Two bosons in a one-dimensional trap with a point barrier

Two identical bosons A of mass 1 move on a continuous line, each in a harmonic trap with ħ = ω = 1, at whose centre sits a fixed point barrier B. Pairs repel by gδ(x − x′), with g(AA) = 10 and g(AB) = 2. E is the second level of even parity.

Bounds are rounded outwards (lower ones down, upper ones up). Gaps come from the printed numbers.

In mass-scaled coordinates this is a plane oscillator, where a pair of reduced mass μ makes a δ line of strength γ = g√μ: 10√(1/2) = 7.0711 for AA and 2√1 = 2.0000 for AB. Each ordering fills a wedge of angle φ, with cos²φ = (1/2) × 1/1² = 1/2 (45.00°) for AAB and φ = 90° for ABA. Free levels are 1, 3, 3, 5, 5, 5, 7, 7, …, and hard cores on all three pairs give 1 + 180°/45.00° in AAB, so 3 ≤ E ≤ 5.

In the free states with (2, 0) and (0, 2) quanta along and across AA, √π V = 7.0711 × [[1, 0], [0, 1/2]] + 2 × 2.0000 × [[3/8, 3/8], [3/8, 3/8]] ≈ [[8.571, 1.500], [1.500, 5.036]], with eigenvalues 4.485 and 9.122, so first order estimates 3 + 4.485/√π = 5.530, beyond even the hard-core value.

Weinstein weakens each line by letting it act on only n Hermite modes. With G their free resolvent, each negative eigenvalue of 1/γ + G(ε) is a level lifted above ε. Take ε = 3.13 and the mode exp(−x²/2), which leaves 2.63 for the motion across. On one line G = Γ(−1.065)/2Γ(−0.565) = −2.0879. Between lines √π G = Σⱼ C(2j, j) 4⁻ʲ cos²ʲφ/(2j + 1 − ε):
AA and AB: −1/2.13 − (1/4)/0.13 + (3/32)/1.87 + (5/128)/3.87 + (35/2048)/5.87 + …, so the whole series gives G = −1.3134
AB and the other AB: −1/2.13, so G = −0.2649.
On AA and the normalized sum of the AB modes (whose coupling to AA gains √2), 1/γ + G = [[0.1414 − 2.0879, −1.8574], [−1.8574, 0.5000 − 2.0879 − 0.2649]], with eigenvalues −3.76 and −0.042. Of three free levels under 3.13, one can stay, so E ≥ 3.13. At 3.18, [[−1.333, −1.421], [−1.421, −1.234]] lifts one of three, too few.

Rayleigh–Ritz with polynomials in each wedge's polar coordinates gives upper bounds. Gaps are relative to the shift from 3, about 1.17.
n | trial functions | lower | upper | gap | time
1 | hard cores | 3.13 | 5.00 | 160% | 60 ms
2 | 15 | 4.16 | 4.29 | 11% | 70 ms
4 | 45 | 4.1655 | 4.1669 | 0.12% | 0.098 s
8 | 91 | 4.16648 | 4.16688 | 0.034% | 0.14 s
16 | 191 | 4.16674 | 4.16688 | 0.012% | 0.27 s
32 | 305 | 4.166831 | 4.166872 | 0.0035% | 0.68 s
So 4.166831 ≤ E ≤ 4.166872. Eight modes give 3.000 without AA (whose trial ⟨V⟩ is 0.261) and 3.777 without AB (whose trial ⟨V⟩ is 0.251).

The same methods enclose the other low levels of this symmetry.
level | free | bounds (lower at n = 8) | all cores hard
lowest | 1 | [2.5419, 2.5431] | 1 + 180°/90.00° ≈ 3.000 in ABA
third | 3 | [4.4848, 4.4880] | 3 + 180°/90.00° ≈ 5.000 in ABA
fourth | 5 | [6.0769, 6.0780] | 3 + 180°/45.00° ≈ 7.000 in AAB
fifth | 5 | [6.34740, 6.34813] | 5 + 180°/90.00° ≈ 7.000 in ABA
sixth | 5 | [6.4432, 6.4488] | 1 + 540°/90.00° ≈ 7.000 in ABA

Scaling all couplings:
g(AA), g(AB) | lower at n = 16 | upper
1, 0.2 | 3.2338669 | 3.2338741
5, 1 | 3.813900 | 3.813996
20, 4 | 4.49409 | 4.49421
100, 20 | 4.886440 | 4.886491